Sharing the kinetic energy among the terms of the potential −1/r^(3/2) + 4r³ + r⁴ in two dimensions

In the continuum in two dimensions, H = −∇² + V(r) (ħ = 1, mass ½), with V(r) = −1/r^(3/2) + 4r³ + r⁴. Bound the lowest level E for |m| = 1, |m| = 2 and |m| = 4 by splitting H into three one-term problems. Errors, in brackets, are relative to the kinetic energy.

Bounds are rounded outwards (lower ones down, upper ones up), and the scaled levels ε are rounded down. Errors come from the printed numbers.

Give each term a share x of T = −∇². The lowest level of a sum is at least the sum of the lowest levels, which by scaling are ε/x³ for −1/r^(3/2), 4^(2/5) x^(3/5) ε for 4r³ and x^(2/3) ε for r⁴. Each ε is the level for coefficients of unit size. It depends on λ, where the centrifugal term is (λ² − ¼)/r². Validated node counts bound ε from below. The best shares make ⟨T⟩ equal in the pieces' own ground states. Next, λ²/r² can have its own shares y, so that a piece's kinetic part is proportional to x(−d²/dr² − 1/(4r²)) + yλ²/r², and its own λ is λ√(y/x). The best y make the pieces agree on ⟨1/r²⟩ too. Moments are uncertified, as is a piece's slack, which is its energy in the true state minus its lowest level. Errors are measured from the middle of the true level's interval.

For |m| = 1, λ = 1, and the true level has 7.1079 < E < 7.1080, ⟨T⟩ ≈ 6.39 and ⟨1/r²⟩ ≈ 3.39. With ε = −0.0178006, 4.78991 and 5.39422, equal shares give −0.481 + 4.314 + 2.593, or E ≥ 6.42 (11%), and ⟨T⟩ ≈ 4.33, 7.77 and 5.19. Shares 0.301, 0.527 and 0.172 give −0.653 + 5.679 + 1.668, or E ≥ 6.69 (6.5%), with ⟨T⟩ ≈ 6.51, 6.47 and 6.47, and ⟨1/r²⟩ ≈ 4.86, 3.09 and 2.98. With both kinds of share:
term | x | y | own λ | ε | level | ⟨1/r²⟩ | share of slack
−1/r^(3/2) | 0.07 | 0.438 | 2.5014 | −0.000196454 | −0.5728 | 3.45 | 84%
4r³ | 0.69 | 0.429 | 0.78850 | 4.21508 | 5.8741 | 3.45 | 6%
r⁴ | 0.24 | 0.133 | 0.74442 | 4.56312 | 1.7623 | 3.45 | 10%
This sums to E ≥ 7.063 (0.70%), so y removes 89% of the error. The radial function r exp(−½(r/b)²) has ⟨H⟩ ≈ 2/b² − 0.906402/b^(3/2) + 13.2934b³ + 6b⁴. At b = 0.562 that is 6.33224 − 2.15138 + 2.35964 + 0.59854, so E ≤ 7.140 (0.50%). The radial function r exp(−½(r/b)^1.9) has ⟨H⟩ ≈ 1.807005/b² − 0.853247/b^(3/2) + 15.611b³ + 7.49603b⁴. At b = 0.532 that is 6.3846 − 2.1989 + 2.3505 + 0.6005, so E ≤ 7.137 (0.45%).

For |m| = 2, λ = 2, and the true level has 13.45894 < E < 13.45895, ⟨T⟩ ≈ 9.51 and ⟨1/r²⟩ ≈ 1.56. With ε = −0.000628446, 7.64711 and 8.92808, equal shares give −0.017 + 6.887 + 4.292, or E ≥ 11.16 (24%), and ⟨T⟩ ≈ 0.153, 12.4 and 8.58. Shares 0.119, 0.639 and 0.242 give −0.373 + 10.177 + 3.467, or E ≥ 13.27 (2.0%), with ⟨T⟩ ≈ 9.40, 9.56 and 9.55, and ⟨1/r²⟩ ≈ 2.01, 1.54 and 1.50. With both kinds of share:
term | x | y | own λ | ε | level | ⟨1/r²⟩
−1/r^(3/2) | 0.017 | 0.152 | 5.9804 | −0.00000163632 | −0.33306 | 1.55
4r³ | 0.693 | 0.623 | 1.8963 | 7.34127 | 10.25735 | 1.56
r⁴ | 0.29 | 0.225 | 1.7617 | 8.04829 | 3.52616 | 1.56
This sums to E ≥ 13.4504 (0.090%), so y removes 95% of the error. The radial function r² exp(−½(r/b)^2.1) has ⟨H⟩ ≈ 3.338697/b² − 0.6073577/b^(3/2) + 19.7431b³ + 9.58704b⁴. At b = 0.592 that is 9.52650 − 1.33340 + 4.09619 + 1.17753, so E ≤ 13.4669 (0.084%).

For |m| = 4, λ = 4, and the true level has 26.33447 < E < 26.33448, ⟨T⟩ ≈ 17.1 and ⟨1/r²⟩ ≈ 0.835. With ε = −0.0000155487, 13.8888 and 17.0776, equal shares give −0.0004 + 12.51 + 8.21, or E ≥ 20.7 (33%), and ⟨T⟩ ≈ 0.00378, 22.5 and 16.4. Shares 0.0406, 0.6634 and 0.296 give −0.2323 + 18.9040 + 7.5850, or E ≥ 26.256 (0.46%), with ⟨T⟩ ≈ 17.2, 17.1 and 17.1, and ⟨1/r²⟩ ≈ 0.987, 0.837 and 0.821. With both kinds of share:
term | x | y | own λ | ε | level | ⟨1/r²⟩
−1/r^(3/2) | 0.0047 | 0.0467 | 12.609 | −0.0000000222451 | −0.21426 | 0.837
4r³ | 0.6653 | 0.6663 | 4.0030 | 13.8986 | 18.94984 | 0.835
r⁴ | 0.33 | 0.287 | 3.7303 | 15.9067 | 7.59608 | 0.835
This sums to E ≥ 26.3316 (0.017%), so y removes 96% of the error. The radial function r⁴ exp(−½(r/b)^2.2) has ⟨H⟩ ≈ 6.377924/b² − 0.409025/b^(3/2) + 33.1922b³ + 18.2198b⁴. At b = 0.611 that is 17.08429 − 0.85642 + 7.57111 + 2.53927, so E ≤ 26.3383 (0.022%).